Choosing N-representability conditions beyond P, Q and G: H₈⁻ on a square lattice with spacing 1.90 Å

H₈⁻, on the sites (0,0), (0,1), (1,1), (1,2), (1,3), (2,1), (2,2), (3,2) of a square lattice with spacing 1.90 Å. We keep all 9 electrons, in 8 atom-centred combinations of ROHF/STO-6G orbitals of the doublet. They are 1 = s(H1), 2 = s(H2), 3 = s(H3), 4 = s(H4), 5 = s(H5), 6 = s(H6), 7 = s(H7), 8 = s(H8).

H = Σ h_pq E_pq + ½ Σ (pq|rs)(E_pq E_rs − δ_qr E_ps), where E_pq = a_p†a_q + b_p†b_q, and a and b annihilate up and down electrons. Our bounds are for this finite model, defined by these rounded integrals, with h_pq = h_qp, (pq|rs) = (qp|rs) = (rs|pq) and all others zero. All energies are in millihartree.
h11 = −1450, h22 = −1683, h33 = −1940, h44 = −1939, h55 = −1535, h66 = −1790, h77 = −1899, h88 = −1489, h12 = −63, h13 = −10, h14 = 2, h16 = 1, h23 = −62, h24 = −9, h25 = 1, h26 = 6, h27 = 2, h34 = −62, h35 = 6, h36 = −61, h37 = −6, h38 = 2, h45 = −60, h46 = −5, h47 = −62, h48 = 6, h56 = 2, h57 = −9, h58 = 1, h67 = −63, h68 = −10, h78 = −60
(11|11) = 782, (11|22) = 274, (11|33) = 197, (11|44) = 124, (11|55) = 88, (11|66) = 124, (11|77) = 98, (11|88) = 77, (22|22) = 789, (22|33) = 275, (22|44) = 197, (22|55) = 124, (22|66) = 139, (22|77) = 124, (22|88) = 88, (33|33) = 796, (33|44) = 276, (33|55) = 139, (33|66) = 276, (33|77) = 196, (33|88) = 124, (44|44) = 796, (44|55) = 275, (44|66) = 195, (44|77) = 276, (44|88) = 139, (55|55) = 782, (55|66) = 124, (55|77) = 197, (55|88) = 124, (66|66) = 789, (66|77) = 275, (66|88) = 196, (77|77) = 796, (77|88) = 275, (88|88) = 782
(12|12) = 2, (23|23) = 2, (34|34) = 2, (36|36) = 2, (45|45) = 2, (47|47) = 2, (67|67) = 2, (78|78) = 2
(11|12) = −7, (11|13) = −2, (11|14) = 1, (11|23) = 1, (11|24) = −1, (11|34) = −1, (11|36) = −1, (22|12) = −7, (22|13) = 1, (22|23) = −6, (22|24) = −2, (22|25) = 1, (22|26) = 1, (22|27) = 1, (22|34) = 1, (22|36) = −2, (22|45) = −1, (22|47) = −1, (33|12) = 1, (33|13) = −2, (33|23) = −7, (33|24) = 1, (33|26) = −1, (33|34) = −7, (33|35) = 1, (33|36) = −7, (33|37) = −1, (33|45) = −3, (33|46) = 1, (33|47) = 1, (33|67) = 1, (33|68) = −1, (33|78) = −1, (44|12) = −1, (44|13) = −1, (44|23) = 1, (44|24) = −2, (44|34) = −6, (44|35) = −1, (44|36) = 1, (44|37) = 1, (44|45) = −8, (44|46) = −1, (44|47) = −8, (44|48) = 1, (44|57) = 1, (44|67) = 1, (44|78) = −3, (55|25) = −1, (55|34) = −2, (55|35) = 1, (55|45) = −6, (55|47) = 1, (55|56) = 1, (55|57) = −2, (55|58) = 1, (55|67) = −1, (55|78) = −1, (66|23) = −3, (66|26) = 1, (66|34) = 1, (66|36) = −7, (66|37) = 1, (66|45) = −1, (66|46) = −1, (66|47) = 1, (66|57) = −1, (66|67) = −6, (66|68) = −2, (66|78) = 1, (77|23) = −1, (77|24) = −1, (77|34) = 1, (77|36) = 1, (77|37) = −1, (77|45) = 1, (77|46) = 1, (77|47) = −6, (77|48) = −1, (77|57) = −2, (77|67) = −8, (77|68) = 1, (77|78) = −9, (88|36) = −1, (88|38) = 1, (88|47) = −2, (88|48) = 1, (88|58) = −1, (88|67) = 1, (88|68) = −2, (88|78) = −6

How cheaply can we bound the energy E of the lowest doublet to within 15? The variational 2-RDM (two-electron reduced density matrix) lower bound, or bootstrap, is a semidefinite program. Its unknowns are the one- and two-body moments (expectation values), and it minimizes ⟨H⟩ under conditions that the true state meets. The moments that it finds, the minimizer, need not be those of any state. They can be taken real, and averaged over spin rotations. For an open shell, averaging over rotations makes the program smaller but the bound weaker. We start with the sum rules ⟨N⟩ = 9, ⟨E_pq N⟩ = 9⟨E_pq⟩ and ⟨S²⟩ = ¾, and with ⟨O†O⟩ ≥ 0 for every O that removes two electrons (the P condition), adds two (Q) or moves one (G). At each step we try further conditions, going on to larger ones, up to a limit, if none gains much. We shortlist them by their results, and from that list keep the cheapest that meets the target, or else the cheapest that gains at least half as much as the best.

For orbital 1, say, α1 = a1†a1, β1 = b1†b1, α1′ = 1 − α1, n1 = E11, m1 = 2 − n1, q1 = n1 − 1, S1 is its spin, and s1 projects on single occupation. A configuration lists the number of electrons in each orbital. The upper bound comes from a truncated configuration-interaction (CI) trial state, here CISD (up to two electrons moved from 11211111), at −8688.77. Its main configurations, with their weights rounded down, are 11211111 19.5%, 11121111 13.8%, 11111211 10.9%, 12111111 10.9%, 11111121 8.7%, 11112111 7.6%. We build several such states with the help of full CI, which is affordable here, and pick one with a small error. Full CI also guides the search, by showing how much is left to gain. Numbers are computed in floating point unless they are called proved. Proved bounds are rounded outwards. Unproved energies and gains can be off by 1 in their last digit, as we round them so that they add up. Working uses the printed numbers, an expectation value given without working uses the unrounded moments, and a 0 may be a small number rounded.

Step 1. P, Q and G give −8785.79, which leaves a gap of 97.02. We show a few of the moments, rounded, in units of 10⁻³. We mostly pick ones that differ a lot from the trial state's, or that a test below depends on.
moment | meaning | trial state | minimizer
s3 | s(H3) singly occupied | 695 | 820
q1q2 | excess electrons in s(H1) times excess electrons in s(H2) | −36 | −72
S2·S6 | spin correlation of s(H2) and s(H6) | −188 | −41
S3·S6 | spin correlation of s(H3) and s(H6) | −100 | −282
E74 | an electron from s(H4) to s(H7) | 236 | 308
E76 | an electron from s(H6) to s(H7) | 240 | 309
E21n2 | an electron from s(H1) to s(H2), times electrons in s(H2) | 200 | 293
Against the trial state, the minimizer changes the terms of H that move no electrons by −60.5. Among the others, it saves most on moving an electron from s(H4) to s(H7) (−10.9), then an electron from s(H6) to s(H7) (−10.5), then an electron from s(H1) to s(H2) (−10.5).

To find the numbered tests, we scan thousands of simple inequalities at the minimizer, and pick a few that it breaks, favouring short ones with a large estimated gain. For contrast, we sometimes add one that it meets.

(1) X = q1 + q2 + q3, the electrons in s(H1), s(H2) and s(H3) less 3, takes integer values, so X² ≥ X.
⟨X⟩ = ⟨q1 + q2 + q3⟩ = 119 + 148 + 129 = 396
⟨X²⟩ = ⟨3 − s1 − s2 − s3 + 2 q1q2 + 2 q1q3 + 2 q2q3⟩ = 3000 − 864 − 811 − 820 + 2(−72) + 2(2) + 2(−42) = 281
⟨½X(X − 1)⟩ = ½(281) − ½(396) = −57.5, which is impossible. The trial state gives 10.6. Mixing in 57.5/68.1 ≈ 84% of the trial state would repair it, so alone it can close at most that much of the gap.

Erdahl's T1 condition is ⟨O†O + OO†⟩ ≥ 0 for any sum O of products of three annihilators. The three-body terms cancel.
(2) This tests the amplitude for moving an electron from s(H1) to s(H2) with the T1 operators u = a1b1a2, v = a1a2b2 and w = a1b1a3, writing (u,v) for ⟨u†v + vu†⟩.
(u,u) = ⟨α1β1α2 + α1′β1′α2′⟩ = ⟨½ − ½ s1 + ½ q1q2⟩ = 500 − ½(864) + ½(−72) = 32
(v,v) = ⟨α1α2β2 + α1′α2′β2′⟩ = ⟨½ − ½ s2 + ½ q1q2⟩ = 500 − ½(811) + ½(−72) = 58.5
(w,w) = ⟨α1β1α3 + α1′β1′α3′⟩ = ⟨½ − ½ s1 + ½ q1q3⟩ = 500 − ½(864) + ½(2) = 69
(u,v) = ⟨b2†b1 − b2†b1α1 − b2†b1α2⟩ = ⟨−½ E21n2 + ½ E21m1⟩ = −½(293) + ½(97) = −98
(u,w) = ⟨−a3†a2 + a3†a2α1 + a3†a2β1⟩ = ⟨½ E32q1⟩ = ½(−11) = −5.5
(v,w) = ⟨−a3†b1†b2a2⟩ = ⟨−½ E12E32⟩ = −½(53) = −26.5
For O = 5u + 4v + w, (O,O) = 25(32) + 16(58.5) + 69 + 40(−98) + 10(−5.5) + 8(−26.5) = −2382, which is impossible. The trial state gives 141.

T2 is like T1, but for products of a creator followed by two annihilators. T2′ extends T2 by letting each of its two squares add its own single annihilators, on any of the same orbitals, to O. Braces limit O to some orbitals. Three sets in braces give the orbitals for each of O's three factors. Doublet or quartet limits O to that spin. We can ask that a few orbitals have a positive reduced density matrix, with only the electron numbers and spins that the other orbitals can complete. Its higher moments are new unknowns, shared with any other condition on those orbitals.
A condition's cost is its number of Lagrange multipliers: one for an equation or inequality, and r(r + 1)/2 for each spin block with r rows, which makes 6304 for P, Q and G. Its least eigenvalue is that of its matrix at the current minimizer, in the moments' units, with a row for each distinct product of operators. Its gain is the rise in the bound when we add it and solve again. A density matrix has a row for each allowed state. Higher moments are chosen to make the least eigenvalue as large as possible, even where kept conditions share them.
To search for good orbitals for a type of condition, we estimate the gains of many choices, solve with up to three of the most promising, and list the best. Other candidates may just take the orbitals of a numbered test. In all we solve with 15 conditions, and list 10.
condition | cost | least eigenvalue | gain
(2) alone | 1 | – | 9.15
(1) alone | 1 | – | 5.37
T1 on {1,2,3} | 37 | −61 | 12.45
(1) for every choice of orbitals | 56 | – | 9.24
doublet T1 on {1,2,3,6} | 210 | −63 | 15.30
quartet T1 on {3,4,5,6,7,8} | 210 | −27 | 0.77
density matrices of all pairs | 420 | −13 | 22.25
T2′ on {1,2,3} | 606 | −45 | 5.55
T2 on {3,4,5,6,7}†{4,5}{4,5,7} | 940 | −34 | 2.78
density matrix of {1,2,3,6} | 944 | −1.3 | 22.49
We keep T1 on {1,2,3}, and the gap falls to 84.57.

Step 2.
moment | meaning | trial state | minimizer
q8 | excess electrons in s(H8) | 67 | 122
S2·S6 | spin correlation of s(H2) and s(H6) | −188 | −56
S3·S6 | spin correlation of s(H3) and s(H6) | −100 | −268
E63 | an electron from s(H3) to s(H6) | 312 | 393
E87n8 | an electron from s(H7) to s(H8), times electrons in s(H8) | 290 | 345

(3) X = q6 + q7 + q8, the electrons in s(H6), s(H7) and s(H8) less 3, takes integer values, so X² ≥ X.
⟨X⟩ = ⟨q6 + q7 + q8⟩ = 138 + 129 + 122 = 389
⟨X²⟩ = ⟨3 − s6 − s7 − s8 + 2 q6q7 + 2 q6q8 + 2 q7q8⟩ = 3000 − 838 − 807 − 861 + 2(−29) + 2(−12) + 2(−64) = 284
⟨½X(X − 1)⟩ = ½(284) − ½(389) = −52.5, which is impossible. The trial state gives 9.4.

(4) Let F be the part of H on s(H6) and s(H7), with the mean field of electrons outside (1 in orbital 1, 1 in orbital 2, 1 in orbital 3, 1 in orbital 4, 1 in orbital 5, 1 in orbital 8), which makes h66 = −737, h77 = −735 and h67 = −61.
Diagonalizing it for each number of electrons and spin that can occur there, and rounding down to eighths, shows that F is at least: (0, 0) 0, (1, ½) −797.125, (2, 0) −1228.625, (2, 1) −1199, (3, ½) −942.75, (4, 0) −263.
With X = n6 + n7 − 2 and T = S6 + S7, it follows that F ≥ L = −1229 + 67 X + 208 X² + 15 T². This is a subsystem constraint.
As plain numbers, the minimizer has ⟨F⟩ = −1126.34, ⟨X⟩ = 0.2668, ⟨X²⟩ = 0.2978 and ⟨T²⟩ = 0.9135, so ⟨F − L⟩ = −1126.34 + 1229 − 67(0.2668) − 208(0.2978) − 15(0.9135) ≈ 9.14, so it holds. The trial state gives 19.26.

(5) This tests the amplitude for moving an electron from s(H7) to s(H8) with the T1 operators u = a7a8b8 and v = a7b7a8.
(u,u) = ⟨α7α8β8 + α7′α8′β8′⟩ = ⟨½ − ½ s8 + ½ q7q8⟩ = 500 − ½(861) + ½(−64) = 37.5
(v,v) = ⟨α7β7α8 + α7′β7′α8′⟩ = ⟨½ − ½ s7 + ½ q7q8⟩ = 500 − ½(807) + ½(−64) = 64.5
(u,v) = ⟨b8†b7 − b8†b7α7 − b8†b7α8⟩ = ⟨−½ E87n8 + ½ E87m7⟩ = −½(345) + ½(166) = −89.5
For O = 4u + 3v, (O,O) = 16(37.5) + 9(64.5) + 24(−89.5) = −967.5, which is impossible. The trial state gives 130.

A triangle inequality says that the probabilities of an occupation pattern on three spin orbitals and of its opposite have a nonnegative sum.
We solve with 15 conditions, and list 10.
condition | cost | least eigenvalue | gain
density matrix of {7,8} | 15 | −9.8 | 5.24
density matrix of {6,7} | 15 | −3.2 | 0.34
(3) for every choice of orbitals | 56 | – | 5.84
doublet T1 on {5,7}{4,5,8}{4,7,8} | 171 | −48 | 11.82
T2′ on {6,7,8} | 606 | −30 | 2.30
quartet T1 on {2,3,4,5,6,7,8} | 630 | −37 | 2.05
T2 on {3,4,5,6,7}†{4,5}{3,4,5} | 940 | −36 | 2.04
density matrix of {1,2,3,6} | 944 | −0.92 | 10.04
density matrix of {4,6,7,8} | 944 | −0.97 | 16.13
all triangle inequalities | 1120 | 9.9 | 0.00
We keep doublet T1 on {5,7}{4,5,8}{4,7,8}, and the gap falls to 72.75.

Step 3.
moment | meaning | trial state | minimizer
q6q7 | excess electrons in s(H6) times excess electrons in s(H7) | −18 | −43
S2·S6 | spin correlation of s(H2) and s(H6) | −188 | −83
S3·S6 | spin correlation of s(H3) and s(H6) | −100 | −221
E76 | an electron from s(H6) to s(H7) | 240 | 339
E76n7 | an electron from s(H6) to s(H7), times electrons in s(H7) | 167 | 251

(6) This tests the amplitude for moving an electron from s(H6) to s(H7) with the T1 operators u = a6b6a7, v = a6a7b7, w = a4a7b7 and x = a3b7a8.
(u,u) = ⟨α6β6α7 + α6′β6′α7′⟩ = ⟨½ − ½ s6 + ½ q6q7⟩ = 67
(v,v) = ⟨α6α7β7 + α6′α7′β7′⟩ = ⟨½ − ½ s7 + ½ q6q7⟩ = 81
(w,w) = ⟨α4α7β7 + α4′α7′β7′⟩ = ⟨½ − ½ s7 + ½ q4q7⟩ = 80
(x,x) = ⟨α3β7α8 + α3′β7′α8′⟩ = ⟨¼ + ¼ q3q7 + ¼ q3q8 + ¼ q7q8 − ⅓ S3·S7 + ⅓ S3·S8 − ⅓ S7·S8⟩ = 349
(u,v) = ⟨b7†b6 − b7†b6α6 − b7†b6α7⟩ = ⟨−½ E76n7 + ½ E76m6⟩ = −90
(u,w) = ⟨−a4†b7†b6a6⟩ = ⟨−½ E46E76⟩ = 8
(u,x) = 0
(v,w) = ⟨−a6†a4 + a6†a4α7 + a6†a4β7⟩ = ⟨½ E64q7⟩ = −23
(v,x) = ⟨−a3†a8†a7a6⟩ = ⟨−⅙ E36E87 + ⅙ E86E37⟩ = −59
(w,x) = ⟨−a3†a8†a7a4⟩ = ⟨−⅙ E34E87 + ⅙ E84E37⟩ = −53
For O = 7u + 7v + 2w + x, (O,O) = 49(67) + 49(81) + 4(80) + 349 + 98(−90) + 28(8) + 14(0) + 28(−23) + 14(−59) + 4(−53) = −2357, which is impossible. The trial state gives 2761. So alone it can close at most 2357/5118 ≈ 46% of the gap.

We solve with 12 conditions, and list 7.
condition | cost | least eigenvalue | gain
(6) alone | 1 | – | 1.41
(6) with any coefficients | 10 | −24 | 1.48
T2′ on {6,7,8} | 606 | −22 | 1.18
quartet T1 on {2,3,4,5,6,7,8} | 630 | −36 | 1.84
doublet T1 on {3,4,5,6,7} | 820 | −74 | 9.39
density matrix of {3,4,6,7} | 944 | −1.4 | 15.66
T2 on {3,4,5,6,7}†{3,4,5}{3,4,5} | 1155 | −44 | 1.36
We keep doublet T1 on {3,4,5,6,7}, and the gap falls to 63.36.

Step 4.
moment | meaning | trial state | minimizer
s3 | s(H3) singly occupied | 695 | 778
q1q3 | excess electrons in s(H1) times excess electrons in s(H3) | 6 | −22
S3·S6 | spin correlation of s(H3) and s(H6) | −100 | −250
S4·S7 | spin correlation of s(H4) and s(H7) | −50 | −147
E74 | an electron from s(H4) to s(H7) | 236 | 321
Against the trial state, the minimizer changes the terms of H that move no electrons by −4.6. Among the others, it saves most on moving an electron from s(H4) to s(H7) (−12.4), then an electron from s(H6) to s(H7) (−11.0), then an electron from s(H3) to s(H6) (−10.8).

(7) X = q1 + q2 + q3 + q6, the electrons in s(H1), s(H2), s(H3) and s(H6) less 4, takes integer values, so X² ≥ X.
⟨X⟩ = ⟨q1 + q2 + q3 + q6⟩ = 102 + 134 + 141 + 156 = 533
⟨X²⟩ = ⟨4 − s1 − s2 − s3 − s6 + 2 q1q2 + 2 q1q3 + 2 q1q6 + 2 q2q3 + 2 q2q6 + 2 q3q6⟩ = 4000 − 870 − 792 − 778 − 811 + 2(−57) + 2(−22) + 2(7) + 2(−35) + 2(14) + 2(−39) = 485
⟨½X(X − 1)⟩ = ½(485) − ½(533) = −24, which is impossible. The trial state gives 9.9. So alone it can close at most 24/33.9 ≈ 71% of the gap.

We solve with 33 conditions, and list 12. From a long list like this one we also drop some at random, but never the best of all.
condition | cost | least eigenvalue | gain
(7) alone | 1 | – | 0.41
density matrix of {6,7,8} | 105 | −1.9 | 3.80
density matrices of all pairs | 420 | −2.7 | 0.48
quartet T1 on {2,3,4,5,6,7,8} | 630 | −29 | 1.07
density matrix of {3,4,6,7} | 944 | −0.51 | 8.23
density matrix of {1,2,3,6} | 944 | −0.97 | 6.62
all triangle inequalities | 1120 | 18 | 0.00
T1 on {2,3,4,6,7,8} | 2695 | −47 | 8.36
T2′ on {1,2,3,4,6}†{2,3}{1,2,3,6} | 2810 | −49 | 2.85
T1 on {2,3,4,5,6,7,8} | 6958 | −59 | 13.38
doublet T1 | 14196 | −72 | 17.65
all of T1 | 15792 | −72 | 18.10
We keep T1 on {2,3,4,5,6,7,8}, and the gap falls to 49.98.

Step 5.
moment | meaning | trial state | minimizer
S1·S5 | spin correlation of s(H1) and s(H5) | −43 | 33
S3·S5 | spin correlation of s(H3) and s(H5) | −162 | −69
S3·S6 | spin correlation of s(H3) and s(H6) | −100 | −253
E63 | an electron from s(H3) to s(H6) | 312 | 386
E74 | an electron from s(H4) to s(H7) | 236 | 305

We solve with 8 conditions, and list 6.
condition | cost | least eigenvalue | gain
density matrices of all pairs | 420 | −1.9 | 0.22
density matrix of {1,2,3,4} | 944 | −0.68 | 5.84
T2′ on {1,2,3,4} | 2928 | −38 | 2.08
doublet T1 | 14196 | −67 | 4.33
all of T1 | 15792 | −67 | 4.72
quartet T2 | 25200 | −62 | 6.77
We keep the density matrix of {1,2,3,4}, and the gap falls to 44.14.

Step 6.
moment | meaning | trial state | minimizer
S1·S4 | spin correlation of s(H1) and s(H4) | 4 | −87
S1·S5 | spin correlation of s(H1) and s(H5) | −43 | 59
S3·S6 | spin correlation of s(H3) and s(H6) | −100 | −258
E21 | an electron from s(H1) to s(H2) | 368 | 435
E63 | an electron from s(H3) to s(H6) | 312 | 408

condition | cost | least eigenvalue | gain
all triangle inequalities | 1120 | 24 | 0.00
quartet T1 | 1596 | −23 | 0.23
doublet T1 | 14196 | −80 | 3.08
quartet T2 | 25200 | −64 | 5.04
T2′ on {2,3,4,6,7,8} | 30201 | −51 | 7.39
We keep quartet T2, and the gap falls to 39.10.

Step 7.
moment | meaning | trial state | minimizer
S1·S6 | spin correlation of s(H1) and s(H6) | 153 | 62
S2·S6 | spin correlation of s(H2) and s(H6) | −188 | −75
S3·S6 | spin correlation of s(H3) and s(H6) | −100 | −229
E63 | an electron from s(H3) to s(H6) | 312 | 401
E74 | an electron from s(H4) to s(H7) | 236 | 305
Against the trial state, the minimizer changes the terms of H that move no electrons by +3.7. Among the others, it saves most on moving an electron from s(H3) to s(H6) (−12.3), then an electron from s(H4) to s(H7) (−9.9), then an electron from s(H1) to s(H2) (−8.3).

condition | cost | least eigenvalue | gain
density matrices of all pairs | 420 | −1.3 | 0.12
all triangle inequalities | 1120 | 34 | 0.00
T2′ on {3,4,6,7,8} | 10455 | −16 | 1.52
T2 on {2,3,5,6}†{2,3,4,5,6}{2,3,4,5,6,7} | 11700 | −11 | 0.34
doublet T1 | 14196 | −19 | 1.96
T2′ on {2,3,4,6,7,8} | 30201 | −31 | 4.83
We keep T2′ on {2,3,4,6,7,8}, and the gap falls to 34.27.

In one more step we solve with 5 conditions, but the one that we would keep narrows the gap by only 4%. We stop without it.

These seven additions cost 64331, and fall short of the target. Leaving out each addition in turn would lose 0.00, 0.00, 0.00, 4.52, 3.39, 2.48 and 4.83. For comparison, P, Q and G would leave 45.26 with all of T1 at a cost of 15792, or 38.39 with all of T2′ at a cost of 164856.

For the member of the multiplet with Sz = S, which S₊ annihilates, instead of the average over rotations, P, Q and G alone would cost 18200 and leave an energy gap of 90.36.

For the conditions that we kept, the Lagrange multipliers write H as a constant plus terms with nonnegative expectation values (a sum-of-squares certificate, too long to print). Rounding them and the trial state, checking in exact arithmetic and rounding the result outwards proves −8723.05 ≤ E ≤ −8688.76.
Evaluating the certificate in the trial state shows where the remaining gap is, rounded so as to add up: 0.08 in P, 6.07 in Q, 5.77 in G, 6.94 in T1 on {2,3,4,5,6,7,8}, 3.08 in the density matrix of {1,2,3,4}, 2.96 in quartet T2 and 9.37 in T2′ on {2,3,4,6,7,8}. The other conditions have under 0.01 each. Full CI gives −8698.86, so 10.09 of the gap is the trial state's own error.